Certifying the spin gap of a wheel with 7 spokes in the Hubbard model

The eight sites have one orbital each, and the 14 bonds are 1–2–…–8, 1–7, 1–8, 2–8, 3–8, 4–8, 5–8 and 6–8. The Hamiltonian is H = −t Σ hᵢⱼ + U Σ nᵢ↑nᵢ↓, where hᵢⱼ = Σσ (c†ᵢσ cⱼσ + h.c.) hops along a bond. Here t = 1 and U = 1, so energies are in units of t.

For seven electrons in this finite lattice model, E(S) is the lowest energy with total spin S. Which spin lies lowest, and by how much?

Bounds are rounded outwards (lower ones down, upper ones up). Gaps and percentages come from the rounded numbers.

The one-electron levels are −3.828, −1.247 (twice), 0.445 (twice), 1.802 (twice) and 1.828, so seven free electrons leave an open shell, with one in the two orbitals at 0.445.

S | multiplets | free electrons | E(S) ≤ (numerical eigenvector)
1/2 | 2,352 | −12.20 | −10.800
3/2 | 1,344 | −10.51 | −9.373
5/2 | 216 | −7.46 | −6.843
7/2 | 8 | −1.83 | −1.828

The trial states suggest Δ = E(3/2) − E(1/2) ≈ 1.427, but a positive lower bound on Δ needs a lower bound on E(3/2) above −10.800. We minimize ⟨H⟩ over moments for which ⟨A†B⟩ is a positive semidefinite matrix, and verify the dual solution in interval arithmetic. The sector enters as ⟨A†Z⟩ = 0 for Z = Σnᵢ − 7 and the total Sᶻ − S and S⁺, which annihilate a multiplet's top state. Moments are averaged over the 14 permutations of the sites that preserve H. Rung 0 draws A and B from 1, cᵢσ, nᵢ, nᵢ↑nᵢ↓, cᵢ↑cᵢ↓ and the spins Sᵢ, and each later rung adds a family, all together with adjoints, spin-rotated images and i ↔ j.

rung | added | moments | seconds | E(1/2) ≥ | E(3/2) ≥ | Δ ≥ | Δ ≤
0 | – | 49 and 49 | 0.1 | −12.200 | −10.508 | 0.292 | 2.827
1 | nᵢ↓cᵢ↑ on the 8 sites | 67 and 67 | 0.1 | −11.000 | −9.587 | 1.213 | 1.627
2 | Sᶻᵢcⱼ↑ + S⁻ᵢcⱼ↓ on the 14 bonds | 178 and 178 | 0.5 | −10.923 | −9.496 | 1.304 | 1.550
3 | Sᶻᵢcₖ↑ + S⁻ᵢcₖ↓ on the 14 pairs i, k two bonds apart | 370 and 370 | 1.8 | −10.843 | −9.443 | 1.357 | 1.470
4 | c†ⱼ↓cᵢ↑cᵢ↓ on the 14 bonds | 584 and 584 | 3.5 | −10.840 | −9.435 | 1.365 | 1.467
5 | nᵢcⱼ↑ on the 14 bonds | 840 and 840 | 9.2 | −10.833 | −9.416 | 1.384 | 1.460
6 | c†ᵢσ cⱼσ′ and cᵢσ cⱼσ′ on the 14 bonds | 919 and 919 | 10 | −10.832 | −9.406 | 1.394 | 1.459

Rung 0 is the first to prove Δ > 0, and the last bracket is 4.6% as wide as the expected gap. For the other spins, rung 0 without the condition on S⁺ gives E(S) ≥ −7.459 for all S ≥ 5/2. So the ground state is a doublet, and these bounds put every other spin at least 1.394 higher. Here the sectors are small enough for verified Cholesky factorizations of H − E. With the numerical eigenvectors they give −10.8010 ≤ E(1/2) ≤ −10.8009 and −9.3736 ≤ E(3/2) ≤ −9.3735, so 1.4273 ≤ Δ ≤ 1.4275. The differences of each rung's two lower bounds, 1.413, 1.427, 1.400, 1.405, 1.417 and 1.426 from rung 1 on, are only estimates. At rung 6, a rotation-invariant mixture with only ⟨S²⟩ ≥ 15/4 has 420 moments and gives E(3/2) ≥ −10.029, a loss of 0.623. Keeping Sᶻ = 3/2 but dropping the condition on S⁺ gives −9.406, with no loss at these digits.

Some uncertified moments at rung 6, beside the symmetry-averaged trial states', are:

moment | S = 1/2, optimum | S = 1/2, trial | S = 3/2, optimum | S = 3/2, trial
⟨Sᶻ₁⟩ | 0.072 | 0.072 | 0.216 | 0.216
⟨Sᶻ₈⟩ | −0.005 | −0.005 | −0.013 | −0.015
⟨h₁₂⟩ | 1.014 | 1.017 | 0.776 | 0.779
⟨h₁₈⟩ | 0.709 | 0.710 | 0.708 | 0.709
electrons per orbital at −3.828 | 1.995 | 1.995 | 1.994 | 1.994
electrons per orbital at −1.247 | 1.973 | 1.982 | 1.494 | 1.494
electrons per orbital at 0.445 | 0.519 | 0.510 | 0.981 | 0.992
electrons per orbital at 1.802 | 0.009 | 0.009 | 0.023 | 0.014
electrons per orbital at 1.828 | 0.003 | 0.003 | 0.009 | 0.006

For other values of U the first rungs give these lower bounds on Δ.

U | E(1/2) ≤ | E(3/2) ≤ | difference | rung 1 | rung 2 | rung 3 | rung 4 | rung 5 | rung 6
−8 | −29.814 | −23.647 | 6.167 | 4.962 | 5.167 | 5.358 | 5.500 | 5.717 | 5.735
−2 | −15.639 | −13.264 | 2.375 | 1.974 | 2.033 | 2.106 | 2.166 | 2.254 | 2.261
2 | −9.630 | −8.428 | 1.202 | 0.686 | 0.917 | 1.018 | 1.035 | 1.072 | 1.095
4 | −7.929 | −7.054 | 0.875 | −0.055 | 0.413 | 0.545 | 0.571 | 0.614 | 0.639
8 | −6.153 | −5.582 | 0.571 | −0.654 | 0.018 | 0.138 | 0.177 | 0.246 | 0.260
16 | −4.830 | −4.459 | 0.371 | −0.838 | −0.166 | −0.068 | 0.000 | 0.083 | 0.090